7 repelling beads joined by 9 springs

Classical beads a to g move in three dimensions. Each of the springs ab, ad, bc, bd, be, cd, cf, cg, de has the energy r²/2, and each of the 21 pairs of beads adds 1/r, r being their distance. Springs can cross. Enclose the lowest energy E₀.

Bounds are rounded outwards (lower ones down, upper ones up), the best c down, and energies in other dimensions up. Unless stated otherwise, gaps come from the printed bounds, and shares of the gap are rounded so that they add up.

For any w > 0, 1/r ≥ m(w) − wr²/2 with m = (3/2)w^(1/3), and equality at w = 1/r³. Giving each pair a weight w leaves Σ m(w) plus a quadratic form in the positions, with the matrix Ω = L − L(w), where L is the springs' graph Laplacian and L(w) that of the weights. So Ω ⪰ 0 proves E₀ ≥ Σ m(w).

Equal weights. The degrees are 2, 4, 4, 4, 2, 1, 1, and det(λ − L) = λ(λ − 1)(λ − 2)(λ − 5)(λ³ − 10λ² + 27λ − 14). Its lowest nonzero root, 0.6766, must cover the eigenvalue 7w of L(w), so w = 0.09665 (rounded down) and E₀ ≥ 14.45.

Paths. There are 9, 8, 4 pairs at graph distances D = 1, 2, 3. Try w = c/D³. By Cauchy–Schwarz a pair's r² is at most D times the sum of r² along a shortest path, so it loads each spring there by c/D², shared equally among such paths. The loads, divided by c, are
bc cd cf cg: 1 + 3/4 + 2/9 = 1.9722
ab ad be de: 1 + 1/4 + 1/9 = 1.3611
bd: 1
Loads up to 1 keep Ω ⪰ 0, so c ≈ 0.5070. The unrounded c gives m ≈ 1.1961, 0.5981, 0.3987 and E₀ ≥ 17.14. Testing Ω directly allows c = 0.5721, for 17.84.

Free weights. E is convex in the Gram matrix of the beads, so its minimum in 6 dimensions is easy to find, and its unrounded distances give the best w, here rounded down.
pairs | D | r | w | m | r in 3D
ab ad be de | 1 | 1.134 | 0.686 | 1.3229 | 1.13
bc cd | 1 | 1.328 | 0.426 | 1.1287 | 1.33
bd | 1 | 0.868 | 1.52 | 1.7247 | 0.86
cf cg | 1 | 1.300 | 0.455 | 1.1537 | 1.30
ac ce | 2 | 2.073 | 0.112 | 0.7230 | 2.08
ae | 2 | 1.647 | 0.223 | 0.9096 | 1.65
bf bg df dg | 2 | 2.406 | 0.0717 | 0.6232 | 2.25–2.57
fg | 2 | 1.817 | 0.166 | 0.8244 | 1.79
af ag ef eg | 3 | 3.086 | 0.034 | 0.4859 | 3.07–3.12
Ω has the diagonal 0.225, 0.539, 2.014, 0.539, 0.225, 0.168, 0.168, and exact elimination finds only the positive pivots 0.225, 0.100, 0.220, 0.007, 0.0007, 0.0008. So E₀ ≥ 19.197. Weights of 14 digits (<0.01 s) give 19.206, and with the best of 150 descents in 3D,
19.206 ≤ E₀ ≤ 19.219.

Relative to the upper bound, the gap is 25% with equal weights, 11% with paths, 7.2% with the best c and 0.068% with free weights. The relaxed optimum spans 4 dimensions (numerically), with Σx² = 9.28, 1.65, 1.36, 0.377 along its principal axes. The trial has Σx² = 9.39, 2.01, 1.33. Of the gap, from unrounded values, 0.3% is the quadratic form Ω, and the tangents lose 99.7%, led by the rows of bf (96.2%), af (1.5%) and fg (1.2%). The best energies found in 1D (22.244) and in 2D (19.529) obey the same bound.